A few dressed operators in place of all of T1 and T2: 6 electrons in 5 orbitals of oxaziridine with its N–H6 bond stretched to 1.60 Å

Oxaziridine (CH₃NO, SMILES C1NO1), with its N–H6 bond stretched from 1.02 to 1.60 Å. Bond lengths in Å: N–O 1.42. We keep 6 electrons in 5 localized RHF/def2-SVP orbitals, and freeze the other 18. Filled in the mean field: 1 = σ(N–O), 2 = sp(N), 3 = σ(N–H6). Empty: 4 = σ*(N–H6), 5 = σ*(N–O).

H = Σ h_pq E_pq + ½ Σ (pq|rs)(E_pq E_rs − δ_qr E_ps), where E_pq = a_p†a_q + b_p†b_q, and a and b annihilate up and down electrons. Our bounds are for this finite model, defined by these rounded integrals, with h_pq = h_qp, (pq|rs) = (qp|rs) = (rs|pq) and all others zero. Repulsion integrals under 10 were replaced by their mean field. All energies are in millihartree.
h11 = −3415, h22 = −3268, h33 = −2756, h44 = −2400, h55 = −2631, h12 = −179, h13 = −91, h14 = −24, h15 = −391, h23 = −171, h24 = −37, h25 = −60, h34 = −589, h35 = −13, h45 = 11
(11|11) = 762, (11|22) = 474, (11|33) = 395, (11|44) = 393, (11|55) = 688, (22|22) = 785, (22|33) = 463, (22|44) = 471, (22|55) = 542, (33|33) = 558, (33|44) = 540, (33|55) = 421, (44|44) = 560, (44|55) = 425, (55|55) = 692
(12|12) = 27, (13|13) = 14, (14|14) = 12, (15|15) = 198, (23|23) = 38, (24|24) = 44, (25|25) = 55, (34|34) = 180, (35|35) = 18, (45|45) = 20
(11|12) = 27, (11|13) = 16, (11|15) = −43, (11|24) = −12, (11|25) = 62, (11|34) = 127, (11|35) = 22, (11|45) = 13, (22|12) = 17, (22|15) = 148, (22|24) = −15, (22|25) = −20, (22|34) = 174, (22|35) = −17, (22|45) = −31, (33|13) = 15, (33|14) = 18, (33|15) = 92, (33|23) = 41, (33|24) = 38, (33|25) = −11, (33|34) = 37, (44|14) = 15, (44|15) = 93, (44|23) = 27, (44|24) = 30, (44|34) = 18, (55|12) = 19, (55|13) = 12, (55|25) = 39, (55|34) = 150, (55|35) = 13
(12|15) = 22, (12|25) = 33, (13|14) = 11, (13|15) = 10, (13|34) = 12, (13|35) = 14, (13|45) = 14, (14|15) = 12, (14|35) = 12, (14|45) = 12, (15|25) = −10, (15|34) = 58, (15|45) = −12, (23|24) = 39, (23|25) = −12, (24|25) = −15, (35|45) = 18

Can we bound the energy E of the lowest singlet to within 0.15 with a few well-chosen sums of cubic operators? The variational 2-RDM (two-electron reduced density matrix) lower bound, or bootstrap, is a semidefinite program. Its unknowns are the one- and two-body moments (expectation values), and it minimizes ⟨H⟩ under conditions that the true state meets. The moments that it finds, the minimizer, need not be those of any state. They can be taken real, and averaged over spin rotations. We start with the sum rules ⟨N⟩ = 6, ⟨E_pq N⟩ = 6⟨E_pq⟩ and ⟨S²⟩ = 0, and with ⟨O†O⟩ ≥ 0 for every O that removes two electrons (the P condition), adds two (Q) or moves one (G). The three-index conditions T1 and T2 are large, so we impose them only on a few chosen operators, such as eigenvectors of their matrices at the current minimizer. Each can give a separate inequality, or a row of a small matrix, which covers their combinations too. At each step we try further conditions, shortlist them by their results, and from that list keep the cheapest that meets the target, or else the cheapest that gains at least nine tenths as much as the best.

For orbital 1, say, α1 = a1†a1, β1 = b1†b1, α1′ = 1 − α1, n1 = E11, m1 = 2 − n1, S1 is its spin, and d1 projects on double occupation. A configuration lists the number of electrons in each orbital. The upper bound comes from a trial state, here the lowest singlet eigenvector, at −11677.201. Its main configurations, with their weights rounded down, are 22200 92.5%, 22020 5.2%, 02202 1.0%, 21120 0.26%, 12111 0.25%, 20202 0.11%. Numbers are computed in floating point unless they are called proved. Proved bounds are rounded outwards. Unproved energies and gains can be off by 1 in their last digit, as we round them so that they add up. Working uses the printed numbers, an expectation value given without working uses the unrounded moments, and a 0 may be a small number rounded.

Step 1. P, Q and G give −11680.146, which leaves a gap of 2.945. We show a few of the moments, rounded, in units of 10⁻⁴. We mostly pick ones that differ a lot from the trial state's, or that a test below depends on.
moment | meaning | trial state | minimizer
d5 | σ*(N–O) doubly occupied | 137 | 154
m1m3 | holes in σ(N–O) times holes in σ(N–H6) | 59 | 134
m1n4 | holes in σ(N–O) times electrons in σ*(N–H6) | 66 | 151
n4n5 | electrons in σ*(N–H6) times electrons in σ*(N–O) | 67 | 180
E51² | a pair from σ(N–O) to σ*(N–O) | −2140 | −2214
E31E54 | electrons from σ(N–O) to σ(N–H6) and from σ*(N–H6) to σ*(N–O) | −302 | −476
E41E53 | electrons from σ(N–O) to σ*(N–H6) and from σ(N–H6) to σ*(N–O) | −74 | −448
Against the trial state, the minimizer changes the terms of H that move no electrons by +3.77. Among the others, it saves most on moving two electrons from σ(N–O) and σ(N–H6) to σ*(N–H6) and σ*(N–O) (−2.20), then a pair from σ(N–O) to σ*(N–O) (−1.48), then a pair from sp(N) to σ*(N–O) (−0.96).

Erdahl's T1 condition is ⟨O†O + OO†⟩ ≥ 0 for any sum O of products of three annihilators. The three-body terms cancel. T2 is like T1, but for products of a creator followed by two annihilators.
We count one eigenvector for each spin multiplet, and mark the quartets with a star. T1's lowest eigenvalues are −35, −32, −28, −23, −15, −14, −13, −8.7, −8.0, −5.8, −1.7. T2's lowest eigenvalues are −68, −64, −54, −51, −46, −43, −38, −38*, −37*, −34, −32. The lowest eigenvector of T2 begins 0.54 a5†b5a4 − 0.29 a5†a5b4 + 0.25 b5†b5b4 + 0.24 b4†b5b1 − 0.23 a4†b4a4. These terms carry 55% of its weight, and on their own give ⟨O†O + OO†⟩ = 49, so the small terms are what makes it negative.

To find the numbered tests, we scan thousands of simple three-index inequalities at the minimizer, and pick a few that it breaks, favouring short ones with a large estimated gain.

(1) This tests the amplitude for moving two electrons from σ(N–O) and σ*(N–H6) to σ(N–H6) and σ*(N–O) with the T2 operators u = b5†a1a5, v = b5†a3a4 and w = b4†a3a5, writing (u,v) for ⟨u†v + vu†⟩.
(u,u) = ⟨α1α5β5′ + α1′α5′β5⟩ = ⟨α5 − α1′α5 + α1′β5 − α5β5⟩ = 165 − 145 + 138 − 154 = 4
(v,v) = ⟨α3α4β5′ + α3′α4′β5⟩ = ⟨α4 − α3′α4 + α3′β5 − α4β5⟩ = 620 − 580 + 38 − 51 = 27
(w,w) = ⟨α3β4′α5 + α3′β4α5′⟩ = ⟨α5 + α3′β4 − α3′α5 − β4α5⟩ = 165 + 572 − 31 − 51 = 655
(u,v) = ⟨a1†a5†a4a3⟩ = 0
(u,w) = ⟨−a3†b5†b4a1⟩ = 105
(v,w) = ⟨−a5†b5†b4a4⟩ = −62
For O = 11u − 3v − 2w, (O,O) = 121(4) + 9(27) + 4(655) − 66(0) − 44(105) + 12(−62) = −2017, which is impossible. The trial state gives 1168.

T2′ extends T2 by letting each of its two squares add its own single annihilators, on any of the same orbitals, to O. Three sets in braces give the orbitals for each of O's three factors. Eigenvectors halfway to the trial state are taken at the mean of its moments and the minimizer's. Hastings's perturbative operators are [T, a_p] for empty p and [T†, a_p] for filled p, where T = ½ Σ (pi|qj) E_pi E_qj/(ε_i + ε_j − ε_p − ε_q), over filled i, j and empty p, q, has the double excitations of first-order perturbation theory, and ε is the diagonal of the Fock matrix.
A condition's cost is its number of Lagrange multipliers: one for an equation or inequality, and r(r + 1)/2 for each spin block with r rows, which makes 1000 for P, Q and G. Its gain is the rise in the bound when we add it and solve again.
To search for good orbitals for a type of condition, we estimate the gains of many choices, solve with up to three of the most promising, and list the best. Other candidates may just take the orbitals of a numbered test. In all we solve with 13 conditions, and list 12.
condition | cost | gain
(1) with any coefficients | 6 | 0.435
9 lowest T1 eigenvectors as separate inequalities | 9 | 0.726
9 lowest T2 eigenvectors as separate inequalities | 9 | 0.968
11 lowest T1 eigenvectors as separate inequalities | 11 | 0.726
18 lowest T2 eigenvectors as separate inequalities | 18 | 0.981
9 lowest T2 eigenvectors as one matrix | 31 | 1.042
9 lowest T2 eigenvectors halfway to the trial state as one matrix | 31 | 1.285
9 lowest T1 eigenvectors as one matrix | 45 | 1.044
9 lowest T1 eigenvectors halfway to the trial state as one matrix | 45 | 1.285
T2′ on the commutators [H, a_p] | 120 | 0.000
T2′ on the perturbative operators | 120 | 0.012
T2 on {3,4}†{1,5}{1,2,5} | 157 | 0.634
We keep the 9 lowest T2 eigenvectors halfway to the trial state as one matrix, and the gap falls to 1.660.

Step 2.
moment | meaning | trial state | minimizer
d5 | σ*(N–O) doubly occupied | 137 | 144
m2n5 | holes in sp(N) times electrons in σ*(N–O) | 71 | 116
n4n5 | electrons in σ*(N–H6) times electrons in σ*(N–O) | 67 | 120
S4·S5 | spin correlation of σ*(N–H6) and σ*(N–O) | −17 | −26
E51E43 | electrons from σ(N–O) to σ*(N–O) and from σ(N–H6) to σ*(N–H6) | −822 | −945

T1's lowest eigenvalues are −16, −14, −11, −7.8, −5.9, −4.4, −3.2. T2's lowest eigenvalues are −24, −21, −19, −18, −18, −17*, −17, −16, −15, −15, −15. The lowest eigenvector of T2 begins 0.38 a4†b4a4 − 0.35 a4†b5a1 − 0.27 a4†b4a1 + 0.22 a4†a5b1 + 0.19 a3†a4b3. These terms carry 42% of its weight, and on their own give ⟨O†O + OO†⟩ = 94.

(2) This tests the amplitude for moving an electron from σ(N–H6) to σ*(N–H6) with the T2 operators u = b5†a4a5, v = b3†a3a4 and w = b4†a3a4.
(u,u) = ⟨α4α5β5′ + α4′α5′β5⟩ = ⟨β5 + α4α5 − α4β5 − α5β5⟩ = 162 + 21 − 39 − 144 = 0
(v,v) = ⟨α3β3′α4 + α3′β3α4′⟩ = ⟨α3′ − α3′β3′ − α3′α4 + β3′α4⟩ = 576 − 546 − 573 + 564 = 21
(w,w) = ⟨α3α4β4′ + α3′α4′β4⟩ = ⟨α4 − α3′α4 + α3′β4 − α4β4⟩ = 615 − 573 + 564 − 588 = 18
(u,v) = ⟨a3†b5†b3a5⟩ = −7
(u,w) = ⟨a5†b4†b5a3⟩ = −5
(v,w) = ⟨b4†b3α3′ − b4†b3α4⟩ = 33 − 46 = −13
For O = 2u + v + w, (O,O) = 4(0) + 21 + 18 + 4(−7) + 4(−5) + 2(−13) = −35, which is impossible. The trial state gives 10.9.

We solve with 10 conditions, and list 9.
condition | cost | gain
lowest T1 eigenvector | 1 | 0.184
lowest T2 eigenvector | 1 | 0.195
(2) with any coefficients | 6 | 0.042
7 lowest T1 eigenvectors as separate inequalities | 7 | 0.327
9 lowest T2 eigenvectors as separate inequalities | 9 | 0.433
7 lowest T1 eigenvectors as one matrix | 28 | 0.477
9 lowest T2 eigenvectors as one matrix | 37 | 0.552
9 lowest T2 eigenvectors in one matrix with those kept | 126 | 0.685
T1 on {3,4}{2,3,4}{2,3,5} | 146 | 0.088
We keep the 9 lowest T2 eigenvectors in one matrix with those kept, and the gap falls to 0.975.

Step 3.
moment | meaning | trial state | minimizer
m3 | holes in σ(N–H6) | 1136 | 1165
n4 | electrons in σ*(N–H6) | 1199 | 1229
m1n4 | holes in σ(N–O) times electrons in σ*(N–H6) | 66 | 56
m3n4 | holes in σ(N–H6) times electrons in σ*(N–H6) | 2239 | 2307
E43² | a pair from σ(N–H6) to σ*(N–H6) | −4489 | −4558

T1's lowest eigenvalues are −6.9, −6.4, −4.5, −4.1, −3.5, −2.8, −1.7, −0.6. T2's lowest eigenvalues are −11, −11, −9.9, −9.8, −8.7, −8.3, −7.7, −7.3, −7.2, −7.1*, −7.0.

(3) This tests the amplitude for moving an electron from σ(N–H6) to σ*(N–H6) with the T2 operators u = b1†a3b4, v = a1†a3a4 and w = b1†a3b3.
(u,u) = ⟨β1′α3β4 + β1α3′β4′⟩ = ⟨α3′ − β1′α3′ + β1′β4 − α3′β4⟩ = 583 − 19 + 11 − 574 = 1
(v,v) = ⟨α1′α3α4 + α1α3′α4′⟩ = ⟨α3′ − α1′α3′ + α1′α4 − α3′α4⟩ = 583 − 8 + 11 − 580 = 6
(w,w) = ⟨β1′α3β3 + β1α3′β3′⟩ = ⟨β1′ − β1′α3′ − β1′β3′ + α3′β3′⟩ = 137 − 19 − 8 + 555 = 665
(u,v) = ⟨a1†b4†b1a4⟩ = −5
(u,w) = ⟨b4†b3β1′ − b4†b3α3′⟩ = −5 − 23 = −28
(v,w) = ⟨a4†b1†b3a1⟩ = 1
For O = 20u + 12v + w, (O,O) = 400(1) + 144(6) + 665 + 480(−5) + 40(−28) + 24(1) = −1567, which is impossible. The trial state gives 1644. Mixing in 1567/3211 ≈ 49% of the trial state would repair it, so alone it can close at most that much of the gap.

condition | cost | gain
lowest T1 eigenvector | 1 | 0.085
(3) alone | 1 | 0.010
8 lowest T1 eigenvectors as separate inequalities | 8 | 0.193
9 lowest T2 eigenvectors as separate inequalities | 9 | 0.210
7 lowest T1 eigenvectors halfway to the trial state as one matrix | 28 | 0.265
8 lowest T1 eigenvectors as one matrix | 36 | 0.259
9 lowest T2 eigenvectors as one matrix | 45 | 0.292
18 lowest T2 eigenvectors as one matrix | 115 | 0.337
T1 on {4}{3,5}{1,2,3,4,5} | 120 | 0.031
T2′ on the commutators [H, a_p] | 120 | 0.000
T2′ on the perturbative operators | 120 | 0.000
9 lowest T2 eigenvectors in one matrix with those kept | 306 | 0.400
We keep the 9 lowest T2 eigenvectors in one matrix with those kept, and the gap falls to 0.575.

Step 4.
moment | meaning | trial state | minimizer
m3 | holes in σ(N–H6) | 1136 | 1149
n4 | electrons in σ*(N–H6) | 1199 | 1212
S3·S4 | spin correlation of σ(N–H6) and σ*(N–H6) | −14 | −18
E43 | an electron from σ(N–H6) to σ*(N–H6) | −199 | −321
E51² | a pair from σ(N–O) to σ*(N–O) | −2140 | −2167
Against the trial state, the minimizer changes the terms of H that move no electrons by +0.96. Among the others, it saves most on moving a pair from σ(N–O) to σ*(N–O) (−0.54), then an electron from σ(N–H6) to σ*(N–H6) (−0.37), then a pair from σ(N–H6) to σ*(N–H6) (−0.30).

T1's lowest eigenvalues are −3.3, −3.1, −2.4, −2.1, −0.8, −0.3. T2's lowest eigenvalues are −6.3, −5.0, −4.6, −4.5*, −4.5, −4.1, −3.9, −3.6, −3.5, −3.3*, −3.2. The lowest eigenvector of T2 begins 0.30 a1†a5b1 + 0.27 a1†a3b1 + 0.26 a3†b3a1 − 0.25 b2†b5b1 − 0.23 a1†b5a1. These terms carry 35% of its weight, and on their own give ⟨O†O + OO†⟩ = 530.

We solve with 9 conditions, and list 8.
condition | cost | gain
6 lowest T1 eigenvectors as separate inequalities | 6 | 0.046
9 lowest T2 eigenvectors as separate inequalities | 9 | 0.076
4 lowest T1 eigenvectors halfway to the trial state as one matrix | 10 | 0.081
6 lowest T1 eigenvectors as one matrix | 21 | 0.077
9 lowest T2 eigenvectors halfway to the trial state as one matrix | 31 | 0.152
9 lowest T2 eigenvectors as one matrix | 37 | 0.114
T1 on {1,4}{1,3,4}{2,3,5} | 281 | 0.003
9 lowest T2 eigenvectors in one matrix with those kept | 538 | 0.214
We keep the 9 lowest T2 eigenvectors in one matrix with those kept, and the gap falls to 0.361.

Step 5.
moment | meaning | trial state | minimizer
m1m3 | holes in σ(N–O) times holes in σ(N–H6) | 59 | 55
S1·S5 | spin correlation of σ(N–O) and σ*(N–O) | −12 | −13
S4·S5 | spin correlation of σ*(N–H6) and σ*(N–O) | −17 | −19
E53² | a pair from σ(N–H6) to σ*(N–O) | −164 | −222
E51E43 | electrons from σ(N–O) to σ*(N–O) and from σ(N–H6) to σ*(N–H6) | −822 | −881

T1's lowest eigenvalues are −2.2, −1.3, −0.7, −0.3, −0.1. T2's lowest eigenvalues are −3.1, −2.5, −2.4, −2.4, −2.2*, −2.1, −1.9, −1.8*, −1.8, −1.7*, −1.7. The lowest eigenvector of T2 begins 0.50 a3†a4b3 + 0.37 a3†b3a3 − 0.25 a3†b4a3 + 0.24 b3†b4b3 + 0.22 a4†b4a4. These terms carry 56% of its weight, and on their own give ⟨O†O + OO†⟩ = 1392.

condition | cost | gain
lowest T1 eigenvector | 1 | 0.020
lowest T2 eigenvector | 1 | 0.020
5 lowest T1 eigenvectors as separate inequalities | 5 | 0.029
9 lowest T2 eigenvectors as separate inequalities | 9 | 0.047
5 lowest T1 eigenvectors as one matrix | 15 | 0.036
9 lowest T2 eigenvectors as one matrix | 31 | 0.061
9 lowest T2 eigenvectors in one matrix with those kept | 801 | 0.123
We keep the 9 lowest T2 eigenvectors in one matrix with those kept, and the gap falls to 0.238.

Step 6. The unit is now 10⁻⁵.
moment | meaning | trial state | minimizer
m1m3 | holes in σ(N–O) times holes in σ(N–H6) | 589 | 548
m3n5 | holes in σ(N–H6) times electrons in σ*(N–O) | 645 | 607
S4·S5 | spin correlation of σ*(N–H6) and σ*(N–O) | −174 | −186
E53² | a pair from σ(N–H6) to σ*(N–O) | −1644 | −1933
E51E43 | electrons from σ(N–O) to σ*(N–O) and from σ(N–H6) to σ*(N–H6) | −8225 | −8624

T1's lowest eigenvalues are −12, −8.0, −0.5. T2's lowest eigenvalues are −15, −14, −14*, −10, −10*, −9.6, −9.4*, −9.3, −8.3, −7.4, −7.0. The lowest eigenvector of T2 begins 0.28 a2†b2a2 + 0.28 b5†b5b2 − 0.26 a1†b2a1 − 0.25 b1†b2b1 + 0.25 a2†b5a1. These terms carry 35% of its weight, and on their own give ⟨O†O + OO†⟩ = 5398.

condition | cost | gain
lowest T1 eigenvector | 1 | 0.012
3 lowest T1 eigenvectors as separate inequalities | 3 | 0.015
2 lowest T1 eigenvectors halfway to the trial state as one matrix | 3 | 0.019
3 lowest T1 eigenvectors as one matrix | 6 | 0.018
9 lowest T2 eigenvectors as separate inequalities | 9 | 0.031
9 lowest T2 eigenvectors as one matrix | 27 | 0.038
18 lowest T2 eigenvectors as one matrix | 106 | 0.059
T2 on {1,2}†{1,2}{3,4} | 172 | 0.000
9 lowest T2 eigenvectors in one matrix with those kept | 1080 | 0.070
We keep the 9 lowest T2 eigenvectors in one matrix with those kept, and the gap falls to 0.168.

We stop here, at our limit of six steps.

These six additions cost 2882, and fall short of the target. Leaving out each addition in turn would lose 0.000, 0.000, 0.000, 0.000, 0.000 and 0.070. For comparison, P, Q and G would leave 0.899 with all of T1 at a cost of 875, or 0.033 with all of T2′ at a cost of 10455.

For the conditions that we kept, the Lagrange multipliers write H as a constant plus terms with nonnegative expectation values (a sum-of-squares certificate, too long to print). Rounding them and the trial state, checking in exact arithmetic and rounding the result outwards proves −11677.370 ≤ E ≤ −11677.200.
Evaluating the certificate in the trial state shows where the remaining gap is, rounded so as to add up: 0.008 in P, 0.014 in Q, 0.061 in G, 0.006 in step 5's addition and 0.079 in step 6's addition. The other conditions have under 0.001 each.